Delsarte–Yudin bounds for 23 particles on a circle with the long-range repulsion −r³

N = 23 classical particles lie on the unit circle in ℝ², and r is the chord between two. The energy E sums −r³ over all 253 pairs, and E₀ is its minimum. Particles may coincide.

Bounds, including those on the energy's second difference in N, are rounded outwards (lower ones down, upper ones up) after allowing for numerical error, which can move even a round value. Gaps and the slack on the trial come from the printed bounds, and shares of the slack are rounded so that they add up.

With t = x·y = 1 − r²/2, a pair has f(t) = −(2 − 2t)^(3/2). For a pair at the angle θ put P_k(t) = cos kθ. By the addition theorem, each structure factor S_k = 1 + (2/23) Σ_pairs P_k(t) is a sum of squares. For h = Σ c_k P_k,
E = 264.5 c₀ − 11.5 h(1) + Σ_pairs (f − h) + 11.5 Σ_(k≥1) c_k S_k,
so E₀ ≥ 264.5 c₀ − 11.5 h(1) if h ≤ f and c₁, c₂, … ≥ 0. Numerically f = −3.40 + 4.07 P₁ − 0.582 P₂ − 0.0647 P₃ − 0.0176 P₄ − 0.00678 P₅ − 0.00317 P₆ + … The negative P₂ term rules out h = f.

Linear programs find h, and interval arithmetic proves h ≤ f. The dual optimum (uncertified) gives a particle w partners at each contact point t, and its first negative S_k shows the least degree worth trying next.
degree | t (w) with w ≥ 0.01 | f(t) | lower bound | next S_k ≤ −0.002 (k ≤ 30) | seconds
1 | −1 (11.5), 1 (10.5) | −8, 0 | −1058.01 | – | 0.03

The best of 300 descents puts the particles on 2 sites, to within r = 0.02: 1 site holding 12 and 1 site holding 11. Pairs of sites lie at t = −1 (×1). Its S_k start 0.043, 23, 0.043, 23, 0.043, 23. Its verified energy gives −1058.01 ≤ E₀ ≤ −1055.99. Random positions average −859.0, so the correlation energy (the amount that the upper bound saves) is 197.0. Relative to the correlation energy, the gap is 1.0% at degree 1.

A short certificate is exactly
h = −4.001 + 4 P₁,
with h ≤ f proved on 14 subintervals. It has h(1) = −0.001 against f(1) = 0, so E₀ ≥ −1058.26. Its slack on the trial is 2.27. From unrounded values, S₁ supplies 88.8% of that. The table shares out the rest, assigning the trial's pairs to the nearest local minimum of f − h.
t | P₁ | f | h | pairs | share of slack
−1 | −1 | −8.000 | −8.001 | 132 | 5.8%
1 | 1 | 0 | −0.001 | 121 | 5.4%

The same h gives E₀ ≥ −2.0005N² + 0.0005N for every N.
N | lower | trial's sites × occupancy | upper
21 | −882.21 | 1×11 + 1×10 | −879.99
22 | −968.231 | 2×11 | −967.999
23 | −1058.26 | 1×12 + 1×11 | −1055.99
24 | −1152.276 | 2×12 | −1151.999
25 | −1250.30 | 1×13 + 1×12 | −1247.99
With the best bounds for 23, this puts E₀(24) − 2E₀(23) + E₀(22) between −8.6 and −3.9.

Must particles come close? If all pairs have r ≥ r₀, h ≤ f is only needed there, and degree 30 gives E ≥ −1057.86 for r₀ = 0.02, E ≥ −1057.11 for r₀ = 0.05 and E ≥ −1033.2 for r₀ = 0.1. The last exceeds the upper bound, so every ground state has a pair with r < 0.1.